Sums of squares for a spin-½ chain with XXZ, ZXX, XX and X terms

Each site n ∈ ℤ has a spin ½, with Pauli matrices Xₙ, Yₙ, Zₙ, and

H = Σₙ [−XₙXₙ₊₁Zₙ₊₂ − ZₙXₙ₊₁Xₙ₊₂ − 2 XₙXₙ₊₁ − 0.25 Xₙ].

Bound the ground-state energy per site, e, by writing H as a constant plus squares.

Bounds are rounded outwards (lower ones down, upper ones up), but values after ≈ are rounded to the nearest. Gaps come from the printed numbers.

Term by term, e ≥ −4.25. Anticommuting terms do better, with a term shared among its translates where that helps: (−0.5X₁X₂Z₃ − 0.5X₂X₃Z₄ − 2X₃X₄)² = 4.5 and (−(1/3)Z₁X₂X₃ − (1/3)Z₂X₃X₄ − (1/3)Z₃X₄X₅)² = 1/3, which leaves −0.25X₁, so e ≥ −0.25 − √4.5 − √(1/3) ≥ −2.949.

A square A†A has a nonnegative mean, and a Pauli string's lies in [−1, 1]. Write ≃ for equality once summed over translates.
A = 5 − 4X₃X₄ − 2X₁X₂Z₃ − 2X₂X₃Z₄ has A†A = 49 − 40X₃X₄ − 20X₁X₂Z₃ − 20X₂X₃Z₄ ≃ 49 − 40X₁X₂ − 40X₁X₂Z₃.
B = 5 − 4X₁X₂ − 2Z₁X₂X₃ − 2Z₂X₃X₄ has B†B = 49 − 40X₁X₂ − 20Z₁X₂X₃ − 20Z₂X₃X₄ ≃ 49 − 40X₁X₂ − 40Z₁X₂X₃.
The summand of H is then ≃ 0.025 A†A + 0.025 B†B − 2.45 − 0.25 X₁, so e ≥ −2.45 − 0.25 = −2.7.

A better choice:
C = 8 − 7X₃X₄ − 3X₁X₂Z₃ − 3X₂X₃Z₄ has C†C = 131 − 112X₃X₄ − 48X₁X₂Z₃ − 48X₂X₃Z₄ ≃ 131 − 112X₁X₂ − 96X₁X₂Z₃.
D = 8 − X₂ − 5X₁X₂ − 3Z₁X₂X₃ − 3Z₂X₃X₄ has D†D = 108 + 10X₁ − 16X₂ − 80X₁X₂ + 6Z₁X₃ − 48Z₁X₂X₃ − 48Z₂X₃X₄ ≃ 108 − 6X₁ − 80X₁X₂ + 6Z₁X₃ − 96Z₁X₂X₃.
E = 2X₂ − 2X₁X₂ − Z₁X₂X₃ has E†E = 9 − 8X₁ − 4Z₁X₃.
The summand of H is then ≃ (1/96) C†C + (1/96) D†D + (1/64) E†E − 505/192 − (1/16) X₁, so e ≥ −505/192 − 1/16 = −517/192 ≈ −2.6927.

Matrix-product states of bond dimension χ give e ≤ −2.6286 (χ = 2) and −2.63572 (χ = 4 to 32). From its unrounded means, the best has ⟨C†C⟩ = 1.76, ⟨D†D⟩ = 3.03 and ⟨E†E⟩ = 0.20. With their weights these contribute 0.0183 + 0.0316 + 0.0031 = 0.0530 to its excess of about 0.0570 over −517/192, and the leftover strings the rest. The best product state found has −2.60655, which puts the correlation energy at about 0.02917. Gaps to −2.63572 below are fractions of that.

A semidefinite program finds the best squares built from all strings, of limited length, in a window of sites, with leftover terms of H bounded by their size:

most factors | most sites spanned | window | strings | e ≥ | gap | time
1 | 1 | 4 | 13 | −4.25 | 55× | 0.01 s
1 | 1 | 12 | 37 | −4.25 | 55× | 0.02 s
2 | 2 | 4 | 40 | −2.663 | 94% | 0.03 s
2 | 2 | 10 | 112 | −2.6412 | 19% | 0.3 s
2 | 3 | 6 | 100 | −2.63643 | 2.4% | 0.2 s
3 | 3 | 4 | 112 | −2.663 | 94% | 0.1 s
3 | 3 | 6 | 208 | −2.63627 | 1.9% | 2 s
2 | 3 | 10 | 184 | −2.63585 | 0.45% | 3 s

So −2.63585 ≤ e ≤ −2.63572. The lower bound comes from the row (2, 3, 10), by a separate certificate that is not printed. The row (2, 3, 6) falls from −2.63643 to −2.63659 when the squares may not use Yₙ anywhere, −2.63659 without Zₙ, −2.63659 without XₙXₙ₊₁, −2.63657 without YₙXₙ₊₁, −2.63657 without XₙYₙ₊₁, −2.63657 without Xₙ, −2.63654 without ZₙXₙ₊₁ and −2.63654 without XₙZₙ₊₁. Other strings, which it uses no more than these, were not tested.

uncertified mean | best row's optimum | trial state
XₙXₙ₊₁Zₙ₊₂ | 0.328 | 0.328
ZₙXₙ₊₁Xₙ₊₂ | 0.328 | 0.328
XₙXₙ₊₁ | 0.872 | 0.873
Xₙ | 0.936 | 0.936
ZₙXₙ₊₂ | 0.328 | 0.328